13 repelling beads joined by 18 springs

Classical beads a to m move in a plane. Each of the springs ab, af, aj, bc, bi, cd, cl, de, ef, em, fg, gh, gj, hi, hk, ij, kl, km has the energy r²/2, and each of the 78 pairs of beads adds −ln r, r being their distance. Springs can cross. Enclose the lowest energy E₀.

Bounds are rounded outwards (lower ones down, upper ones up), the best c down, and energies in other dimensions up. Unless stated otherwise, gaps come from the printed bounds.

For any w > 0, −ln r ≥ m(w) − wr²/2 with m = (1 + ln w)/2, and equality at w = 1/r². Giving each pair a weight w leaves Σ m(w) plus a quadratic form in the positions, with the matrix Ω = L − L(w), where L is the springs' graph Laplacian and L(w) that of the weights. So Ω ⪰ 0 proves E₀ ≥ Σ m(w).

Equal weights. The degrees are 3, 3, 3, 2, 3, 3, 3, 3, 3, 3, 3, 2, 2, and det(λ − L) = λ(λ − 2)²(λ³ − 9λ² + 24λ − 17)²(λ⁴ − 14λ³ + 66λ² − 116λ + 52). Its lowest nonzero root, 0.6678, must cover the eigenvalue 13w of L(w), so w = 0.05136 (rounded down) and E₀ ≥ −76.79.

Paths. There are 18, 27, 24, 9 pairs at graph distances D = 1, 2, 3, 4. Try w = c/D². By Cauchy–Schwarz a pair's r² is at most D times the sum of r² along a shortest path, so it loads each spring there by c/D, shared equally among such paths. The loads, divided by c, are
bc ef hk: 1 + 4/2 + 6/3 + 3/4 = 5.75
ab af bi cd cl de em fg gh hi kl km: 1 + 3/2 + 4/3 + (11/6)/4 = 4.2917
aj gj ij: 1 + 2/2 + 2/3 + (5/3)/4 = 3.0833
Loads up to 1 keep Ω ⪰ 0, so c ≈ 0.1739. The unrounded c gives m ≈ −0.3746, −1.0677, −1.4732, −1.7609 and E₀ ≥ −86.78. Testing Ω directly allows c = 0.2841, for −67.64.

Free weights. E is convex in the Gram matrix of the beads, so its minimum in 12 dimensions is easy to find, and its unrounded distances give the best w, here rounded down.
pairs | D | r | w | m | r in 2D
ab af bi fg gh hi | 1 | 1.994 | 0.251 | −0.1912 | 1.52–2.29
aj gj ij | 1 | 1.610 | 0.385 | 0.0227 | 1.21–1.73
bc ef hk | 1 | 2.725 | 0.134 | −0.5050 | 2.74–2.82
cd cl de em kl km | 1 | 2.004 | 0.249 | −0.1952 | 1.19–2.35
ac ae ci eg gk ik | 2 | 4.270 | 0.0548 | −0.9520 | 4.28–4.56
ag ai gi | 2 | 2.191 | 0.208 | −0.2851 | 1.35–2.69
bd bl df fm hl hm | 2 | 4.020 | 0.0618 | −0.8919 | 4.02–4.56
bf bh fh | 2 | 3.043 | 0.107 | −0.6175 | 1.89–3.78
bj fj hj | 2 | 2.835 | 0.124 | −0.5437 | 2.65–3.14
ce ck ek | 2 | 3.147 | 0.1 | −0.6513 | 1.94–3.88
dl dm lm | 2 | 3.076 | 0.105 | −0.6269 | 1.88–3.74
ad gm il | 3 | 4.868 | 0.0422 | −1.0827 | 5.46
ah bg fi | 3 | 3.263 | 0.0939 | −0.6828 | 1.44–3.53
al am dg di gl im | 3 | 5.517 | 0.0328 | −1.2087 | 5.63–6.31
be bk cf ch eh fk | 3 | 4.123 | 0.0588 | −0.9168 | 3.31–4.76
cj ej jk | 3 | 5.272 | 0.0359 | −1.1635 | 5.39–5.67
cm dk el | 3 | 3.701 | 0.073 | −0.8086 | 1.28–3.99
ak cg ei | 4 | 5.013 | 0.0397 | −1.1132 | 4.18–5.36
bm dh fl | 4 | 5.052 | 0.0391 | −1.1208 | 4.02–5.50
dj jl jm | 4 | 6.101 | 0.0268 | −1.3097 | 6.66–6.79
Ω has the diagonal 1.346, 1.652, 1.792, 0.922, 1.792, 1.652, 1.346, 1.652, 1.346, 1.285, 1.792, 0.922, 0.922, and exact elimination finds only the positive pivots 1.35, 1.24, 1.22, 0.520, 0.902, 0.522, 0.823, 0.917, 0.556, 0.003, 0.04, 0.006. So E₀ ≥ −57.60. Weights of 14 digits (0.01 s) give −57.51, and with the best of 150 descents in 2D,
−57.51 ≤ E₀ ≤ −53.42.

Relative to the spring energy, which the virial theorem fixes at 39, the gap is 60% with equal weights, 86% with paths, 36% with the best c and 10% with free weights. The relaxed optimum spans 3 dimensions (numerically), with Σx² = 57.7, 16.7, 16.7 along its principal axes. The trial has Σx² = 70.2, 25.3. Of the gap, from unrounded values, 5.0% is the quadratic form Ω, and the tangents lose 95.0%, led by the rows of cm (15.6%), cd (11.4%) and ah (10.5%). The best energies found in 1D (−35.11) and in 3D (−57.50) obey the same bound.